Rydberg blockade on a king's graph with vacancies (39 atoms), at detuning Δ = 2

39 atoms sit on a square grid of spacing 1 (dots are empty):
  1  2  3  4  5  .  6
  7  8  .  9 10  . 11
 12 13 14 15 16 17 18
 19 20 21  . 22  . 23
 24 25 26  . 27 28  .
 29  . 30 31 32  . 33
 34 35 36 37 38  . 39
A radius of 1.6 blockades 90 pairs. No such pair may be doubly excited. In units of half the Rabi frequency, H = −Σ σˣᵢ − Δk on the allowed configurations, where k counts excited atoms and Δ = 2. Bound the lowest energy E₀.

Bounds, including those on Hψ/ψ, ⟨k⟩ and the cliques' levels, are rounded outwards (lower ones down, upper ones up). Widths come from the printed bounds.

Keeping the blockade only inside the cliques {1,2,7,8}, {3}, {4,5,9,10}, {6,11}, {12,13,19,20}, {14,15,21}, {16}, {17,18,23}, {22,27,28}, {24,25,29}, {26}, {30,35,36}, {31,32,37,38}, {33,39}, {34} enlarges the space, which can only lower the energy. Each clique is then a superatom whose drive grows as √size, with lowest level −(2 + √(4 + 4×4))/2 > −3.237, −(2 + √(4 + 4×3))/2 = −3, −(2 + √(4 + 4×2))/2 > −2.733 and −(2 + √(4 + 4×1))/2 > −2.415, so E₀ ≥ −4×3.237 − 5×3 − 2×2.733 − 4×2.415 = −43.074. Keeping it inside the larger parts {1…19} and {20…39}, with 2217 and 4026 states, certified diagonalization gives E₀ ≥ −19.849 − 20.641 = −40.49.

Off-diagonal elements are ≤ 0, so E₀ ≥ min Hψ/ψ for any ψ > 0 (Barta). The N(k) configurations with k excitations leave at most F(k) atoms free to be excited. Take ψ = 1.08ᵏ. Then Hψ/ψ (last column) is lowest for an excited set that leaves the most free:
k | N | F | −k/1.08 − 2k − 1.08F ≥
0 | 1 | 39 | −42.12
1 | 39 | 37 | −42.89
2 | 651 | 35 | −43.66
3 | 6132 | 32 | −43.34
4 | 36,214 | 29 | −43.03
5 | 141,065 | 26 | −42.71
6 | 371,696 | 23 | −42.4
7 | 669,435 | 20 | −42.09
8 | 824,258 | 17 | −41.77
9 | 688,157 | 14 | −41.46
10 | 383,169 | 11 | −41.14
11 | 138,604 | 9 | −41.91
12 | 31,293 | 7 | −42.68
13 | 4120 | 4 | −42.36
14 | 277 | 2 | −43.13
15 | 7 | 0 | −43.89
So this ψ gives E₀ ≥ −43.89. From above, ψ = 2.6ᵏ weights the rows by N×6.76ᵏ, mostly k = 9 (2.1%), k = 10 (7.9%), k = 11 (19.4%), k = 12 (29.7%), k = 13 (26.4%), k = 14 (12.0%) and k = 15 (2.0%). The unrounded weights give ⟨k⟩ ≥ 12.131, so E₀ ≤ −(2 + 2/2.6)⟨k⟩ ≤ −33.59.

Now let ψ be any function of k. Barta gives E₀ ≥ −42.05 if every ratio r(k) = ψ(k+1)/ψ(k) has F(k)r(k) ≤ 42.05 − 2k − k/r(k−1). Rounding each down:
  r(0) = 42.05/39 → 1.0782
  r(1) = (42.05 − 2 − 1/1.0782)/37 → 1.0573
  r(2) = (42.05 − 4 − 2/1.0573)/35 → 1.033
  r(3) = (42.05 − 6 − 3/1.033)/32 → 1.0358
  then 1.0409, 1.0479, 1.0575, 1.0715, 1.0931, 1.1297, 1.1998, 1.209, 1.1606, 1.2122, 1.2503
and finally 42.05 − 30 − 15/1.2503 ≈ 0.053 ≥ 0. This is a tridiagonal eigenproblem with squared off-diagonals (k+1)F(k) = 39, 74, 105, 128, 145, 156, 161, 160, 153, 140, 121, 108, 91, 56, 30. Rayleigh's upper bound replaces F(k) by its mean (k+1)N(k+1)/N(k), giving 39, 66.8, 84.8, 94.5, 97.4, 94.9, 88.3, 78.8, 67.6, 55.7, 43.8, 32.5, 22.3, 13.2, 5.69.

Barta's and Rayleigh's bounds, each optimized separately, with parameters counted after symmetry and widths relative to the 3.76 that driving provably gains below −30:
  ψ(k), from the two tridiagonal eigenvalues (15 parameters): [−42.05, −33.76], 220%
The larger parts do better from below, and narrow that to [−40.49, −33.76], 179%.

Elsewhere ψ(k) gives [−8.69, −7.71] at Δ = −4, [−23.69, −18.13] at Δ = 0 and [−301.50, −300.28] at Δ = 20. For large Δ the ends approach −15Δ − 30/Δ and −15Δ − 5.69/Δ.